Sharing the field among bonds: the XYZ model in a field on an infinite chain

Each site has a spin ½ with Pauli matrices X, Y, Z, and a string is a product of these. H is the sum of h over all shifts of the site numbers. Enclose the ground-state energy per site, e₀, for
  (a) h = −5X₁X₂ − 8Z₁
  (b) h = −3X₁X₂ + Y₁Y₂ + 2Z₁Z₂ − 6Z₁
  (c) h = 2X₁X₂ − 2Y₁Y₂ + Z₁Z₂ − 8Z₁
  (d) h = −2X₁X₂ + Z₁Z₂ − 6Z₁

Bounds are rounded outwards (lower ones down, upper ones up). Percentages come from the rounded numbers as printed.

(a) Giving each term its own lowest eigenvalue, e₀ ≥ −13. On one bond, ZZ = q = ±1 is conserved, so YY = −qXX and the second Z is q times the first. That leaves two anticommuting strings, so xXX + yYY + zZZ with fields −b and −b′ has the lowest level qz − √((x − qy)² + (b + qb′)²), listed below for q = 1 and then −1. Each site's field may be divided among its bonds so as to raise the total. Split h, up to shifts, into the left sides of
  −5X₁X₂ − 4Z₁ − 4Z₂ ≥ min(−√(5² + 8²), −√(5² + 0²)) = −√89
So e₀ ≥ −√89 ≥ −9.4340.

For an upper bound, start from the state with Z₁ = Z₂ = 1, repeated every two sites. With c = cos θ and s = sin θ, U = exp(iθG/2) has U†PU = cP + i·sPG if P anticommutes with G. Apply U, with all its repeats, in turn for
  G = X₁Y₂, c₁ = 24/25, s₁ = −7/25
  G = Y₂X₃, c₂ = 24/25, s₂ = −7/25
Only products of the fixed strings have nonzero means in the starting state, so ⟨X₁X₂⟩ = −s₁c₂ = 168/625, ⟨Z₁⟩ = ⟨Z₂⟩ = c₁c₂ = 576/625, ⟨X₂X₃⟩ = −c₁s₂ = 168/625. The terms of h and of its shift by 1 give e₀ ≤ [−5·(168/625) − 8·(576/625) − 5·(168/625) − 8·(576/625)]/2 = −8.7168.

Hence −9.4340 ≤ e₀ ≤ −8.7168, a gap of 8.2% of the trial energy's depth below the spectrum's mean (at 0). A ring of 12 sites gives −8.803 (uncertified).

(b) Term by term, e₀ ≥ −12. Split h, up to shifts, into the left sides of
  −3X₁X₂ + Y₁Y₂ + 2Z₁Z₂ − 3Z₁ − 3Z₂ ≥ min(2 − √(4² + 6²), −2 − √(2² + 0²)) = 2 − 2√13
So e₀ ≥ 2 − 2√13 ≥ −5.2112.

For an upper bound, take the state (unnormalized, with Z = 1 on ↑), repeated every two sites:
  7|↑↑⟩ + 3|↑↓⟩ + 3|↓↑⟩ + 2|↓↓⟩ on sites 1 and 2, with ⟨X₁⟩ = ⟨X₂⟩ = 54/71, ⟨Y₁⟩ = ⟨Y₂⟩ = 0, ⟨Z₁⟩ = ⟨Z₂⟩ = 45/71, ⟨X₁X₂⟩ = 46/71, ⟨Y₁Y₂⟩ = −10/71, ⟨Z₁Z₂⟩ = 35/71
A term's mean is the product of its parts' means in the blocks. The terms of h and of its shift by 1 give e₀ ≤ [−3·(46/71) − 10/71 + 2·(35/71) − 6·(45/71) − 3·(54/71)·(54/71) + 2·(45/71)·(45/71) − 6·(45/71)]/2 ≤ −4.8180.

Hence −5.2112 ≤ e₀ ≤ −4.8180, a gap of 8.2% of the trial energy's depth below the spectrum's mean (at 0). A ring of 12 sites gives −4.929.

(c) Term by term, e₀ ≥ −13. Split h, up to shifts, into the left sides of
  2X₁X₂ − 2Y₁Y₂ + Z₁Z₂ − 4Z₁ − 4Z₂ ≥ min(1 − √(4² + 8²), −1 − √(0² + 0²)) = 1 − 4√5
So e₀ ≥ 1 − 4√5 ≥ −7.9443.

For an upper bound, start from the state with Z₁ = Z₂ = 1, repeated every two sites. Apply U, with all its repeats, in turn for
  G = X₁Y₂, c₁ = 24/25, s₁ = 7/25
  G = X₂Y₃, c₂ = 24/25, s₂ = 7/25
Then ⟨X₁X₂⟩ = −s₁c₂ = −168/625, ⟨Y₁Y₂⟩ = s₁c₂ = 168/625, ⟨Z₁Z₂⟩ = c₂² = 576/625, ⟨Z₁⟩ = ⟨Z₂⟩ = c₁c₂ = 576/625, ⟨X₂X₃⟩ = −c₁s₂ = −168/625, ⟨Y₂Y₃⟩ = c₁s₂ = 168/625, ⟨Z₂Z₃⟩ = c₁² = 576/625. The terms of h and of its shift by 1 give e₀ ≤ [2·(−168/625) − 2·(168/625) + 576/625 − 8·(576/625) + 2·(−168/625) − 2·(168/625) + 576/625 − 8·(576/625)]/2 = −7.5264.

Hence −7.9443 ≤ e₀ ≤ −7.5264, a gap of 5.6% of the trial energy's depth below the spectrum's mean (at 0). A ring of 12 sites gives −7.539.

(d) Term by term, e₀ ≥ −9. Split h, up to shifts, into the left sides of
  −2X₁X₂ + Z₁Z₂ − 3Z₁ − 3Z₂ ≥ min(1 − √(2² + 6²), −1 − √(2² + 0²)) = 1 − 2√10
So e₀ ≥ 1 − 2√10 ≥ −5.3246.

For an upper bound, start from the state with Z₁ = Z₂ = 1, repeated every two sites. Apply U, with all its repeats, in turn for
  G = Y₂X₃, c₁ = 40/41, s₁ = −9/41
  G = X₁Y₂, c₂ = 40/41, s₂ = −9/41
Then ⟨X₁X₂⟩ = −c₁s₂ = 360/1681, ⟨Z₁Z₂⟩ = c₁² = 1600/1681, ⟨Z₁⟩ = ⟨Z₂⟩ = c₁c₂ = 1600/1681, ⟨X₂X₃⟩ = −s₁c₂ = 360/1681, ⟨Z₂Z₃⟩ = c₂² = 1600/1681. The terms of h and of its shift by 1 give e₀ ≤ [−2·(360/1681) + 1600/1681 − 6·(1600/1681) − 2·(360/1681) + 1600/1681 − 6·(1600/1681)]/2 = −8720/1681 ≤ −5.1873.

Hence −5.3246 ≤ e₀ ≤ −5.1873, a gap of 2.6% of the trial energy's depth below the spectrum's mean (at 0). A ring of 12 sites gives −5.204.